Effective mass along ∇x from the ground state's density, in a hexagonal lattice with plane group p6mm

In the infinite continuum, H = −∇² + (∇²√ρ)/√ρ has ground state √ρ, where

ρ = 1 − 0.1 C₁ − 0.2 C₂
C₁ = cos x + cos y + cos(x − y)
C₂ = cos 3x + cos 3y + cos(3x − 3y)

The coordinates are the phases of the reciprocal basis vectors, in which ∇² = ∂x² + ∂x∂y + ∂y². For small k along ∇x the lowest band is φ|k|². Bound φ = m/m*, which is also a mean-field condensate's superfluid fraction at this density.

Bounds are rounded outwards (lower ones down, upper ones up). Percentages come from the printed numbers.

For periodic u, the state √ρ exp(iκ(x + u)) has energy κ²J, where J = ⟨ρ|∇(x + u)|²⟩ is a mean over the cell. The best u is exact to order κ², so φ = min J. Subdivision and a term-by-term estimate prove 0.1 ≤ ρ ≤ 1.42, so φ ≥ 0.1. By Cauchy–Schwarz, any conserved current also gives a lower bound. A uniform one gives φ ≥ 1/⟨1/ρ⟩ ≥ 0.88. At fixed x, ρ averages to 1 − 0.1 cos x − 0.2 cos 3x, so the best u(x) gives the harmonic mean of that, φ ≤ 0.975.

Any u has a residual r = ∇·ρ∇(x + u), and correcting it would lower J by exactly ⟨r (−∇·ρ∇)⁻¹ r⟩. Replacing ρ there by its extremes puts the minimum between J − R/0.1 and J − R/1.42, where R = ⟨r (−∇²)⁻¹ r⟩. These 18 waves are needed, with −∇²f = tf:

wave | t | mean square
f₁ = sin x | 1 | 1/2
f₂ = sin y + sin(x − y) | 1 | 1
f₃ = sin 3x | 9 | 1/2
f₄ = sin 3y + sin(3x − 3y) | 9 | 1
f₅ = sin(2x − y) + sin(x + y) | 3 | 1
f₆ = sin 2x | 4 | 1/2
f₇ = sin 2y + sin(2x − 2y) | 4 | 1
f₈ = sin(3x − y) + sin(2x + y) | 7 | 1
f₉ = sin(3x − 2y) + sin(x + 2y) | 7 | 1
f₁₀ = sin(2x − 3y) − sin(x − 3y) | 7 | 1
f₁₁ = sin(4x − y) + sin(3x + y) | 13 | 1
f₁₂ = sin(4x − 3y) + sin(x + 3y) | 13 | 1
f₁₃ = sin(3x − 4y) − sin(x − 4y) | 13 | 1
f₁₄ = sin 4x | 16 | 1/2
f₁₅ = sin 4y + sin(4x − 4y) | 16 | 1
f₁₆ = sin(6x − 3y) + sin(3x + 3y) | 27 | 1
f₁₇ = sin 6x | 36 | 1/2
f₁₈ = sin 6y + sin(6x − 6y) | 36 | 1

∇x·∇C₁ = −f₁ − 0.5 f₂ and ∇x·∇C₂ = −3 f₃ − 1.5 f₄. So u = 0 has r = 0.1 f₁ + 0.05 f₂ + 0.6 f₃ + 0.3 f₄ and R = 0.1²×(1/2)/1 + 0.05²×1/1 + 0.6²×(1/2)/9 + 0.3²×1/9 ≈ 0.03750, giving 0.625 ≤ φ ≤ 0.974, which gains nothing from below. Next vary u in f₁, f₂, f₃ and f₄.

−∇·(C₁∇f₁) = (1/4) f₂ + (3/4) f₅ + f₆
−∇·(C₂∇f₁) = f₆ + (1/4) f₁₀ + (5/4) f₁₂ + 2 f₁₄
−∇·(C₁∇f₂) = (1/2) f₁ − (1/4) f₂ + (3/4) f₅ + f₇
−∇·(C₂∇f₂) = f₇ + (1/4) f₈ − (1/4) f₉ + (5/4) f₁₁ − (5/4) f₁₃ + 2 f₁₅
−∇·(C₁∇f₃) = 3 f₆ + (15/4) f₈ + (21/4) f₁₁ + 6 f₁₄
−∇·(C₂∇f₃) = (9/4) f₄ + (27/4) f₁₆ + 9 f₁₇
−∇·(C₁∇f₄) = 3 f₇ + (15/4) f₉ + (15/4) f₁₀ + (21/4) f₁₂ + (21/4) f₁₃ + 6 f₁₅
−∇·(C₂∇f₄) = (9/2) f₃ − (9/4) f₄ + (27/4) f₁₆ + 9 f₁₈

With coefficients c₁, c₂, c₃ and c₄, J = 1 − 0.1 c₁ − 0.1 c₂ − 0.6 c₃ − 0.6 c₄ + 0.5 c₁² − 0.05 c₁c₂ + 1.025 c₂² + 4.5 c₃² − 0.9 c₃c₄ + 9.45 c₄². Near its minimum, u = 0.1 f₁ + 0.05 f₂ + 0.07 f₃ + 0.04 f₄ has J ≈ 0.9610 and
r = 0.0025 f₁ + 0.00125 f₂ + 0.006 f₃ − 0.0465 f₄ + 0.01125 f₅ + 0.051 f₆ + 0.027 f₇ + 0.02875 f₈ + 0.0125 f₉ + 0.02 f₁₀ + 0.04925 f₁₁ + 0.046 f₁₂ + 0.0085 f₁₃ + 0.082 f₁₄ + 0.044 f₁₅ + 0.1485 f₁₆ + 0.126 f₁₇ + 0.072 f₁₈.
Then R ≈ 0.00286 (its largest parts being 29% from f₁₆, 11% from f₆ and 8.4% from f₄), so 0.932 ≤ φ ≤ 0.959. The best u has the symmetry of ∇x·∇ρ, and all such waves up to a cutoff give:

symmetrized waves in u | J ≤ | φ ≥ | φ ≤ | width/(1 − φ) | time
10 with t ≤ 9 | 0.960 | 0.941 | 0.959 | 42% | 2 ms
22 with t ≤ 21 | 0.959 | 0.946 | 0.959 | 30% | 10 ms
51 with t ≤ 52 | 0.95720 | 0.95614 | 0.95712 | 2.3% | 7 ms
115 with t ≤ 124 | 0.957007 | 0.956943 | 0.957003 | 0.14% | 3 ms
254 with t ≤ 273 | 0.9569920 | 0.9569889 | 0.9569918 | 0.0067% | 21 ms
420 with t ≤ 457 | 0.95699129 | 0.95699107 | 0.95699127 | 0.00047% | 33 ms

So 1.04494161 ≤ m*/m ≤ 1.04494184. Second order in ρ − 1 gives 1 − 0.03750, which is provably too high, by about 13% of 1 − φ.

Changing the modulation gives:

ρ | second order | certified φ
1 − 0.05 C₁ − 0.1 C₂ | 0.9906 | [0.9902, 0.9903]
1 + 0.05 C₁ + 0.1 C₂ | 0.9906 | [0.9907, 0.9908]
1 − 0.2 C₂ | 0.9700 | [0.9670, 0.9671]
1 − 0.1 C₁ | 0.9925 | [0.9922, 0.9923]